Three-index conditions on a few orbitals: silylcyclobutadiene (C₄H₆Si) with C1–H1 at 1.3 Å, (8e, 8o)

The model geometry is Cs, with these bond lengths in Å: C1–C2 1.33; C1–C4 1.57; C2–C3 1.54; C3–C4 1.34; Si–C4 1.86; C1–H1 1.07; C2–H2 1.07; C3–H3 1.07; Si–H4, Si–H6 1.47; Si–H5 1.46. Angles: C4–C1–C2 90°, Si–C4–C1 134°, H1–C1–C2 136°, H2–C2–C1 136°, H3–C3–C2 134°, H5–Si–C4 109°, H4–Si–C4 109°. Dihedrals: H4–Si–C4–C1 −59°, C4–C1–C2–C3 0°, Si–C4–C1–C2 180°, H1–C1–C2–C3 180°, H2–C2–C1–C4 180°, H3–C3–C2–C1 180°, H5–Si–C4–C1 180°. From there C1–H1 is set to 1.3 Å, the pieces moving rigidly. H is the Coulomb Hamiltonian of 8 electrons in the 8 natural orbitals of a ¹A′ CASSCF/6-31G solution, with 18 inner orbitals (16 a′, 2 a″) kept full. This finite model is defined by its integrals in double precision, and its lower bounds say nothing about the continuum.

Orbitals (Cs labels; main atomic weights):
1 (a′): σ(C1–C4); C4 2p 39%, C1 2p 33%
2 (a′): σ(C1–H1); H1 1s 45%, C1 2p 40%
3 (a″): π(C–C); C1/C3 2p 50%, C2 2p 26%
4 (a″): mixed; C4 2p 25%, C1 2p 25%, C2 2p 24%
5 (a″): mixed; C1 2p 26%, C3 2p 26%, C4 2p 24%
6 (a″): π*(C–C); C2 2p 26%, C3 2p 25%, C1 2p 25%
7 (a′): σ*(C1–C4, C1–H1); H1 1s 40%, C1 2s 26%, C1 2p 17%
8 (a′): σ*(C1–C4, C1–H1); C1 2p 48%, C4 2p 23%

The determinant Φ with occupations |22220000⟩ lies at −443.5801 hartree. E is H's lowest singlet eigenvalue, in millihartree (mEh) from there, and −E will be called the correlation energy. On which orbitals must T1 and T2′ be imposed to mend the DQG lower bound?

Energy bounds are rounded outwards (lower ones down, upper ones up). The gaps and percentages that follow come from the printed numbers.

⟨H⟩ is linear in the one- and two-electron density matrices (the moments), so its minimum under conditions that every state obeys is a lower bound, here certified in interval arithmetic. The minimizing moments are called the optimum. With annihilators a, occupations n = a†a and their total N, ⟨B†B⟩ ≥ 0 for any linear combination B of monomials aa (D), a†a† (Q) or a†a (G). For aaa (T1) or a†aa (T2), the three-electron terms cancel in ⟨B†B + BB†⟩ ≥ 0. T2′ is ⟨B†B + CC†⟩ ≥ 0, where C is of type a†aa and B adds single annihilators to it. The moments are spin-invariant, and obey the sum rules ⟨X(N − 8)⟩ = ⟨XS_z⟩ = 0 for X = 1 or a†a.

Full CI (900 ¹A′ functions) gives a state Ψ with the leading weights |22220000⟩ 0.835, |22202000⟩ 0.054, |22111100⟩ 0.047, |22022000⟩ 0.0087, |22200200⟩ 0.0086, |20220020⟩ 0.0078 and occupations 1.968, 1.962, 1.915, 1.809, 0.192, 0.085, 0.041, 0.028. Ψ proves E ≤ −129.299 and is numerically exact, so a lower bound's gap to that is its own slack. DQG gives E ≥ −144.13 in 0.2 s, a gap of 14.831 mEh, or 11% of the correlation energy.

Restricted to k orbitals, T1 and T2′ are matrices with one row for each operator, or k(2k² − k + 1) spin-adapted rows. The DQG optimum, with (uncertified) occupations 1.958, 1.957, 1.915, 1.761, 0.239, 0.087, 0.047, 0.036, violates them by over 10⁻⁵ on 9 of the 28 pairs, 47 of the 56 triples and 69 of the 70 quadruples of orbitals. An eigenvalue is the least value of a condition's mean square over B with coefficients of norm 1. Each line below adds the conditions on one of the most violated sets to DQG, or on all sets of a size at once, as separate matrices.
orbitals | rows | lowest eigenvalue | E ≥ | DQG gap closed
{2,6} | 14 | −0.0029 | −144.11 | 0.1%
{1,6} | 14 | −0.0025 | −144.12 | 0.1%
{3,4,6} | 48 | −0.0058 | −143.56 | 3.8%
{3,7,8} | 48 | −0.0057 | −143.99 | 0.9%
{3,5,6} | 48 | −0.0049 | −143.78 | 2.4%
{3,4,7,8} | 116 | −0.0073 | −143.92 | 1.4%
{1,2,5,6} | 116 | −0.0072 | −143.77 | 2.4%
{3,4,5,6} | 116 | −0.0071 | −142.78 | 9.1%
{1,3,5,6} | 116 | −0.0068 | −143.71 | 2.8%
all pairs | 392 | – | −144.06 | 0.5%
all triples | 2688 | – | −142.47 | 11%
all quadruples | 8120 | – | −140.62 | 24%

Now grow the best of those quadruples, 3 [π(C–C)], 4, 5 [mixed] and 6 [π*(C–C)], by adding each time the orbital that exposes the lowest eigenvalue. The DQG optimum violates T1 on the set. For B = a₆↑a₄↑a₃↑ (braces are anticommutators), {B†, B} = n₃↑n₄↑n₆↑ + (1−n₃↑)(1−n₄↑)(1−n₆↑) = 1 − n₃↑ − n₄↑ − n₆↑ + n₃↑n₄↑ + n₃↑n₆↑ + n₄↑n₆↑ has the mean 0.001 in Ψ, but −0.006 in that optimum.
The DQG optimum violates T2′ on the set. Take B₁ = a†₅↓a₆↑a₃↑ and B₂ = a†₃↓a₄↑a₃↑.
rounded mean of | Ψ | DQG
{B₁†, B₁} = n₃↑(1−n₅↓)n₆↑ + (1−n₃↑)n₅↓(1−n₆↑) = n₅↓ − n₃↑n₅↓ + n₃↑n₆↑ − n₅↓n₆↑ | 0.019 | 0.012
{B₂†, B₂} = n₃↑(1−n₃↓)n₄↑ + (1−n₃↑)n₃↓(1−n₄↑) | 0.004 | −0.001
{B₁†, B₂} = [n₃↑ + (1−n₃↑)]a†₃↓a†₆↑a₅↓a₄↑ = a†₃↓a†₆↑a₅↓a₄↑ | −0.006 | −0.010
The last column's −0.001 for B₂ is already impossible, and the cross term makes it worse. For B = B₁ + B₂, ⟨B†B + BB†⟩ = 0.012 − 0.001 − 2×0.010 = −0.009, against 0.011 in Ψ. With 116 rows on {3,4,5,6} (0.2 s), E ≥ −142.78: 9.1% of the DQG gap is closed.

Adding orbital 1, 2, 7 or 8 would expose an eigenvalue of −0.0039, −0.0026, −0.0034 or −0.0025, so 1 [σ(C1–C4)] is next. The previous optimum violates T1 on the enlarged set. Take B₁ = a₄↑a₁↓a₁↑, B₂ = a₆↑a₅↓a₃↑ and B₃ = a₅↓a₅↑a₄↑, with {B₁†, B₂} = 0.
rounded mean of | Ψ | optimum
{B₁†, B₁} = n₁↑n₁↓n₄↑ + (1−n₁↑)(1−n₁↓)(1−n₄↑) = 1 − n₁↑ − n₁↓ − n₄↑ + n₁↑n₁↓ + n₁↑n₄↑ + n₁↓n₄↑ | 0.88823 | 0.87878
{B₂†, B₂} = n₃↑n₅↓n₆↑ + (1−n₃↑)(1−n₅↓)(1−n₆↑) | 0.03112 | 0.03459
{B₃†, B₃} = n₄↑n₅↑n₅↓ + (1−n₄↑)(1−n₅↑)(1−n₅↓) | 0.01888 | 0.01711
{B₁†, B₃} = [n₄↑ + (1−n₄↑)]a†₁↑a†₁↓a₅↓a₅↑ = a†₁↑a†₁↓a₅↓a₅↑ | −0.01818 | −0.04524
{B₂†, B₃} = −[n₅↓ + (1−n₅↓)]a†₃↑a†₆↑a₅↑a₄↑ = −a†₃↑a†₆↑a₅↑a₄↑ | 0.02336 | 0.02314
For B = B₁ − 10B₂ + 15B₃, the last column gives ⟨B†B + BB†⟩ = 0.87878 + 100×0.03459 + 225×0.01711 − 30×0.04524 − 300×0.02314 = −0.11167, against 0.69483 in Ψ.
The previous optimum violates T2′ on the enlarged set. Take B₁ = a†₆↓a₆↑a₄↑, B₂ = a†₃↓a₄↑a₃↑ and B₃ = a†₁↓a₄↑a₁↑.
rounded mean of | Ψ | optimum
{B₁†, B₁} = n₄↑n₆↑(1−n₆↓) + (1−n₄↑)(1−n₆↑)n₆↓ = n₆↓ + n₄↑n₆↑ − n₄↑n₆↓ − n₆↑n₆↓ | 0.0189 | 0.0153
{B₂†, B₂} = n₃↑(1−n₃↓)n₄↑ + (1−n₃↑)n₃↓(1−n₄↑) | 0.0042 | 0.0051
{B₃†, B₃} = n₁↑(1−n₁↓)n₄↑ + (1−n₁↑)n₁↓(1−n₄↑) | 0.0030 | 0.0010
{B₁†, B₂} = −[n₄↑ + (1−n₄↑)]a†₃↓a†₆↑a₆↓a₃↑ = −a†₃↓a†₆↑a₆↓a₃↑ | −0.0051 | −0.0071
{B₁†, B₃} = −[n₄↑ + (1−n₄↑)]a†₁↓a†₆↑a₆↓a₁↑ = −a†₁↓a†₆↑a₆↓a₁↑ | −0.0004 | −0.0018
{B₂†, B₃} = [n₄↑ + (1−n₄↑)]a†₁↓a†₃↑a₃↓a₁↑ = a†₁↓a†₃↑a₃↓a₁↑ | −0.0011 | −0.0024
For B = B₁ + 2B₂ + 2B₃, the last column gives ⟨B†B + BB†⟩ = 0.0153 + 4×0.0051 + 4×0.0010 − 4×0.0071 − 4×0.0018 − 8×0.0024 = −0.0151, against 0.0169 in Ψ. With 230 rows on {1,3,4,5,6} (0.3 s), E ≥ −142.34: 12% of the DQG gap is closed.

Adding orbital 2, 7 or 8 would expose an eigenvalue of −0.0068, −0.0080 or −0.0062, so 7 [σ*(C1–C4, C1–H1)] is next. The previous optimum violates T1 on the enlarged set. Take B₁ = a₇↑a₅↑a₁↑ and B₂ = a₆↑a₅↑a₃↑.
rounded mean of | Ψ | optimum
{B₁†, B₁} = n₁↑n₅↑n₇↑ + (1−n₁↑)(1−n₅↑)(1−n₇↑) = 1 − n₁↑ − n₅↑ − n₇↑ + n₁↑n₅↑ + n₁↑n₇↑ + n₅↑n₇↑ | 0.00831 | 0.00574
{B₂†, B₂} = n₃↑n₅↑n₆↑ + (1−n₃↑)(1−n₅↑)(1−n₆↑) | 0.00078 | 0.00014
{B₁†, B₂} = [n₅↑ + (1−n₅↑)]a†₁↑a†₇↑a₆↑a₃↑ = a†₁↑a†₇↑a₆↑a₃↑ | 0.00029 | 0.00146
In the last column the cross term's size exceeds the Cauchy–Schwarz limit √(0.00574×0.00014) = 0.00090. For B = B₁ − 3B₂, ⟨B†B + BB†⟩ = 0.00574 + 9×0.00014 − 6×0.00146 = −0.00176, against 0.01359 in Ψ.
The previous optimum violates T2′ on the enlarged set. Take B₁ = a†₇↓a₅↑a₃↑, B₂ = a†₇↓a₅↑a₄↑, B₃ = a†₇↓a₆↑a₃↑ and B₄ = a†₇↓a₆↑a₄↑.
rounded mean of | Ψ | optimum
{B₁†, B₁} = n₃↑n₅↑(1−n₇↓) + (1−n₃↑)(1−n₅↑)n₇↓ = n₇↓ + n₃↑n₅↑ − n₃↑n₇↓ − n₅↑n₇↓ | 0.0653 | 0.0795
{B₂†, B₂} = n₄↑n₅↑(1−n₇↓) + (1−n₄↑)(1−n₅↑)n₇↓ | 0.0255 | 0.0257
{B₃†, B₃} = n₃↑n₆↑(1−n₇↓) + (1−n₃↑)(1−n₆↑)n₇↓ | 0.0247 | 0.0238
{B₄†, B₄} = n₄↑n₆↑(1−n₇↓) + (1−n₄↑)(1−n₆↑)n₇↓ | 0.0150 | 0.0099
{B₁†, B₂} = [n₅↑(1−n₇↓) − (1−n₅↑)n₇↓]a†₃↑a₄↑ = (n₅↑ − n₇↓)a†₃↑a₄↑ | −0.0012 | 0.0019
{B₁†, B₃} = [n₃↑(1−n₇↓) − (1−n₃↑)n₇↓]a†₅↑a₆↑ = (n₃↑ − n₇↓)a†₅↑a₆↑ | 0.0013 | 0.0019
{B₁†, B₄} = [(1−n₇↓) + n₇↓]a†₃↑a†₅↑a₆↑a₄↑ = a†₃↑a†₅↑a₆↑a₄↑ | −0.0284 | −0.0287
{B₂†, B₃} = [(1−n₇↓) + n₇↓]a†₄↑a†₅↑a₆↑a₃↑ = a†₄↑a†₅↑a₆↑a₃↑ | −0.0234 | −0.0229
{B₂†, B₄} = [n₄↑(1−n₇↓) − (1−n₄↑)n₇↓]a†₅↑a₆↑ = (n₄↑ − n₇↓)a†₅↑a₆↑ | 0.0001 | 0.0013
{B₃†, B₄} = [n₆↑(1−n₇↓) − (1−n₆↑)n₇↓]a†₃↑a₄↑ = (n₆↑ − n₇↓)a†₃↑a₄↑ | −0.0004 | 0.0010
For B = B₁ − B₂ − B₃ + 2B₄, the last column gives ⟨B†B + BB†⟩ = 0.0795 + 0.0257 + 0.0238 + 4×0.0099 − 2×0.0019 − 2×0.0019 − 4×0.0287 − 2×0.0229 − 4×0.0013 − 4×0.0010 = −0.0088, against 0.0161 in Ψ. With 402 rows on {1,3,4,5,6,7} (0.6 s), E ≥ −141.19: 20% of the DQG gap is closed.

Adding orbital 2 or 8 would expose an eigenvalue of −0.0096 or −0.0099, so 8 [σ*(C1–C4, C1–H1)] is next. With 644 rows on {1,3,4,5,6,7,8} (1.3 s), E ≥ −137.41: 45% of the DQG gap is closed.

Orbital 2 [σ(C1–H1)] comes last. With 968 rows on {1,2,3,4,5,6,7,8} (3.5 s), E ≥ −129.811: 97% of the DQG gap is closed, and 0.512 mEh (0.40% of the correlation energy) is left.